Making a bootstrap see the offset charge of a circuit of four Josephson junctions on three islands

Superconducting islands 1, 2 and 3 and the ground, 0, are joined by the junctions 1–0, 2–0 (area 2), 2–3 and 3–0. A junction of the default area, 1, has capacitance C and Josephson energy 0.25, in units of e²/2C. A further capacitance 2C joins each of 1–2 and 2–3. H = 4(n − g)ᵀc⁻¹(n − g) + V, where c is the capacitance matrix in units of C, nⱼ = −i ∂/∂φⱼ counts Cooper pairs, with no cut-off, the offset charges are g = (0.3, 0, 0.5), and
  V = −0.25 cos φ₁ − 0.5 cos φ₂ − 0.25 cos φ₃ − 0.25 cos(φ₂ − φ₃).
Bound the ground energy E₀.

Bounds, including those on the charging energy, ε and the shift, are rounded outwards (lower ones down, upper ones up). Gaps and percentages come from the printed numbers.

Here c = [3, −2, 0; −2, 7, −3; 0, −3, 4], so the charging energy at g = 0 is (76n₁² + 64n₁n₂ + 48n₁n₃ + 48n₂² + 72n₂n₃ + 68n₃²)/41. With the offsets it is (1900n₁² + 1600n₁n₂ + 1200n₁n₃ + 1200n₂² + 1800n₂n₃ + 1700n₃² − 1740n₁ − 1380n₂ − 2060n₃ + 776)/1025. With uⱼ = exp(iφⱼ), n − g has the same commutators as n, so squares alone can't prove more than the ground energy at g = 0. But charges are integers, which makes each of these products P nonnegative:
  n₁(n₁ − 1), n₂(n₂ − 1), n₃(n₃ − 1), (n₁ + n₂)(n₁ + n₂ − 1), (n₁ + n₃)(n₁ + n₃ − 1), (n₂ + n₃)(n₂ + n₃ − 1), (n₁ − n₃)(n₁ − n₃ + 1), (n₁ − n₂)(n₁ − n₂ − 1), (n₂ − n₃)(n₂ − n₃ + 1), (n₁ + n₂ + n₃)(n₁ + n₂ + n₃ − 1)

Subtracting
  0.6n₁(n₁ − 1) + 0.7n₃(n₃ − 1) + 0.2(n₂ + n₃)(n₂ + n₃ − 1)
leaves the charging energy (2570n₁² + 3200n₁n₂ + 2400n₁n₃ + 1990n₂² + 2780n₂n₃ + 1555n₃² − 2250n₁ − 2350n₂ − 2275n₃ + 1552)/2050, which is at least 0.3277 for all real n. Its offset can only raise the energy, so E₀ ≥ 0.3277 + min ε, where ε is the local energy of any exp F under (514n₁² + 640n₁n₂ + 480n₁n₃ + 398n₂² + 556n₂n₃ + 311n₃²)/410 + V. Take
  F = 0.14 cos φ₁ + 0.27 cos φ₂ + 0.26 cos φ₃ + 0.5 cos(φ₂ − φ₃)
  ∂₁F = −0.14 sin φ₁
  ∂₂F = −0.27 sin φ₂ − 0.5 sin(φ₂ − φ₃)
  ∂₃F = −0.26 sin φ₃ + 0.5 sin(φ₂ − φ₃)
  ε = (−491811 − 305400 cos φ₁ − 1018300 cos φ₂ − 378400 cos φ₃ + 50372 cos 2φ₁ + 120960 cos(φ₁ + φ₂) + 87360 cos(φ₁ + φ₃) − 87360 cos(φ₁ − φ₃) − 120960 cos(φ₁ − φ₂) + 145071 cos 2φ₂ + 195156 cos(φ₂ + φ₃) − 455156 cos(φ₂ − φ₃) + 105118 cos 2φ₃ + 56000 cos(φ₁ + φ₂ − φ₃) − 56000 cos(φ₁ − φ₂ + φ₃) + 162000 cos(2φ₂ − φ₃) + 42900 cos(φ₂ − 2φ₃) + 191250 cos(2φ₂ − 2φ₃))/4100000
A sum of squares proves ε ≥ −0.52, so E₀ ≥ −0.1923. On the charge states (0, −1, 1), (0, 0, 0), (0, 0, 1), (0, 1, 0), (0, 1, 1), (1, 0, 0),
  H = [1196/1025, −0.125, −0.25, 0, 0, 0; −0.125, 776/1025, −0.125, −0.25, 0, −0.125; −0.25, −0.125, 416/1025, −0.125, −0.25, 0; 0, −0.25, −0.125, 596/1025, −0.125, 0; 0, 0, −0.25, −0.125, 2036/1025, 0; 0, −0.125, 0, 0, 0, 936/1025],
and the vector (0.31, 0.54, 1, 0.63, 0.18, 0.09) gives E₀ ≤ 0.138.

Level L imposes ⟨O†O⟩ ≥ 0 on products of up to L of V's exponentials, or up to L − 1 and one charge, and ⟨O†PO⟩ ≥ 0 on products of up to L − 1. The duals are checked exactly. The gap is the distance to the best upper bound, relative to the shift E₀(g) − E₀(0) ≈ 0.271.

L | free moments | lower bound without P | with P | gap | seconds
1 | 38 | −0.32 | −0.13 | 0.79 | 0.06
2 | 340 | −0.1948 | 0.0696 | 0.049 | 10

A trial state with all |nⱼ| ≤ 9 gives E₀ ≤ 0.083. At g = 0, the last bound without P and a similar trial state put E₀(0) in [−0.1948, −0.1889], so the shift lies in [0.2585, 0.2778]. At level 2 the heaviest term with P is about 0.66 O†PO, with P = n₃(n₃ − 1) and O ≈ 1 − 0.1u₂ − 0.1u₃⁻¹ + 0.1u₂⁻¹ − 0.1u₂u₃⁻¹ − 0.1u₂⁻¹u₃, rounded to tenths and without any smaller terms.

kept at level 2 (selected cases) | lower bound | part of the full gain
no P | −0.1948 | 0%
only ⟨P⟩ ≥ 0 | −0.0067 | 71.1%
only single islands' P | 0.0350 | 86.9%
only P = n₁(n₁ − 1) | −0.0812 | 43.0%
only P = n₂(n₂ − 1) | −0.1948 | 0%
only P = n₃(n₃ − 1) | −0.0780 | 44.2%
only P = (n₁ + n₂)(n₁ + n₂ − 1) | −0.1620 | 12.4%
only P = (n₁ + n₃)(n₁ + n₃ − 1) | −0.1770 | 6.7%
only P = (n₂ + n₃)(n₂ + n₃ − 1) | −0.1186 | 28.8%
only P = (n₁ + n₂ + n₃)(n₁ + n₂ + n₃ − 1) | −0.1726 | 8.4%
everything | 0.0696 | 100%

The last optimum without P has ⟨n⟩ = g, and its least ⟨P⟩ is ⟨n₁(n₁ − 1)⟩ = −0.20, which no integer charge allows.

As the first offset varies:

g₁ | E₀, from level 2 and a trial state
0 | [−0.0177, −0.0089]
0.1 | [−0.0086, 0.0008]
0.2 | [0.019, 0.031]
0.4 | [0.137, 0.153]